A local energy with a node for a sech-type well on the line

(a) A particle on the line has H = −d²/dx² + V with V = 10 sech²x − 60 sech⁴x (ħ²/2m = 1). E₀ < E₁ < … are its levels among even states. Bound the excited level E₁.
(b) As in (a), with V = 16 sech²x − 60 sech⁴x.

Bounds are rounded outwards (lower ones down, upper ones up). Gaps and percentages come from the rounded numbers as printed.

(a) Put y = sech²x ∈ (0, 1], so that y′ = −2y tanh x, tanh²x = 1 − y and V = 10y − 60y².

Let ξ = P exp(−∫W dx) have one node in x > 0. States that vanish at ξ's node form a subspace of codimension one, on which Barta's argument works on each side, so E₁ ≥ inf U with U = Hξ/ξ = V + W′ − W² + (2WP′ − P″)/P. W is chosen to cancel the pole, and primes mean d/dx.

Take P = y − 19/20 and W = (170y/19) tanh x. Then
  2WP′ − P″ = −4y − 566y²/19 + 680y³/19 = (80y/19 + 680y²/19)(y − 19/20)
  V + W′ − W² = −150y/19 − 40870y²/361 + 28900y³/361
  U = −70y/19 − 27950y²/361 + 28900y³/361
  U + 40/3 = (y − 2/3)²(31750/1083 + 28900y/361) + (2960/9747 − 10y/57) ≥ 0
so E₁ ≥ −40/3 > −13.34.

Upper bound. The eigenvalues of H on any two-dimensional subspace, its Ritz values, lie above E₀ and E₁ in turn. Take φ = sech⁶x and the orthogonal χ = (y − 12/13)φ. Matrix elements are taken as (g, Hh) = ∫(g′h′ + Vgh). Averaging over the normalized φ², ⟨yⁿ⁺¹⟩/⟨yⁿ⟩ = 2(n + 6)/(2n + 13), so ⟨y⟩ = 12/13, ⟨y²⟩ = 56/65, ⟨y³⟩ = 896/1105 and ⟨y⁴⟩ = 16128/20995. Then
  (φ, Hφ) = ⟨36 − 26y − 60y²⟩ = 36 − 24 − 672/13 = −516/13
  (φ, Hχ) = ⟨−432/13 + 72y + 226y²/13 − 60y³⟩ = −432/13 + 864/13 + 12656/845 − 10752/221 = −6368/14365
  (χ, Hχ) = ⟨5184/169 − 1440y/13 + 14032y²/169 + 738y³/13 − 60y⁴⟩ = 5184/169 − 17280/169 + 785792/10985 + 661248/14365 − 193536/4199 = −354368/3548155
  ‖χ‖² = ⟨144/169 − 24y/13 + y²⟩ = 144/169 − 288/169 + 56/65 = 8/845
The Ritz values solve (E + 516/13)(E + 44296/4199) = 5068928/244205, so E₀ ≤ −8114/323 − √((61186/4199)² + 5068928/244205) < −40.38 and E₁ ≤ −8114/323 + √((61186/4199)² + 5068928/244205) < −9.85.

So −13.34 ≤ E₁ ≤ −9.85, a gap of 11% of the spacing E₁ − E₀ (30.4). Numerically (uncertified) E₁ ≈ −9.983. On the same scale the lower bound misses it by 11%, and the upper by 0.44%.

(b) Put y = sech²x ∈ (0, 1], so that y′ = −2y tanh x, tanh²x = 1 − y and V = 16y − 60y².

Take P = y − 15/16 and W = (104y/15) tanh x. Then
  2WP′ − P″ = −4y − 326y²/15 + 416y³/15 = (64y/15 + 416y²/15)(y − 15/16)
  V + W′ − W² = 32y/15 − 19636y²/225 + 10816y³/225
  U = 32y/5 − 13396y²/225 + 10816y³/225
  U + 43/5 = 43/5 + 32y/5 − 13396y²/225 + 10816y³/225 = (10816/225)y(y − 3/4)² + (1548/125)(y − 5/6)² + 208y²/1125 ≥ 0
so E₁ ≥ −43/5 = −8.6.

Take P = y − 15/16 and W = (161/64 + 17y/4) tanh x. Then
  2WP′ − P″ = −225y/16 − 15y²/16 + 17y³ = (15y + 17y²)(y − 15/16)
  V + W′ − W² = −25921/4096 − 20639y/4096 − 5623y²/128 + 289y³/16
  U = −25921/4096 + 40801y/4096 − 3447y²/128 + 289y³/16
  U + 103/16 = (y − 3/4)²(21/128 + 289y/16) + 69/4096 + 193y/4096 ≥ 0
so E₁ ≥ −103/16 > −6.44.

Upper bound. Take φ = sech⁵x and the orthogonal χ = (y − 10/11)φ. Averaging over the normalized φ², ⟨yⁿ⁺¹⟩/⟨yⁿ⟩ = 2(n + 5)/(2n + 11), so ⟨y⟩ = 10/11, ⟨y²⟩ = 120/143, ⟨y³⟩ = 112/143 and ⟨y⁴⟩ = 1792/2431. Then
  (φ, Hφ) = ⟨25 − 9y − 60y²⟩ = 25 − 90/11 − 7200/143 = −4795/143
  (φ, Hχ) = ⟨−250/11 + 475y/11 + 391y²/11 − 60y³⟩ = −250/11 + 4750/121 + 46920/1573 − 6720/143 = −1000/1573
  (χ, Hχ) = ⟨2500/121 − 8600y/121 + 4109y²/121 + 837y³/11 − 60y⁴⟩ = 2500/121 − 86000/1331 + 493080/17303 + 93744/1573 − 107520/2431 = −25932/294151
  ‖χ‖² = ⟨100/121 − 20y/11 + y²⟩ = 100/121 − 200/121 + 120/143 = 20/1573
The Ritz values solve (E + 4795/143)(E + 6483/935) = 50000/1573, so E₀ ≤ −22357/1105 − √((161648/12155)² + 50000/1573) < −34.67 and E₁ ≤ −22357/1105 + √((161648/12155)² + 50000/1573) < −5.78.

So −6.44 ≤ E₁ ≤ −5.78, a gap of 2.3% of the spacing E₁ − E₀ (28.8). Numerically (uncertified) E₁ ≈ −5.954. On the same scale the lower bounds −8.60 and −6.44 miss it by 9.2% and 1.7%, and the upper by 0.60%.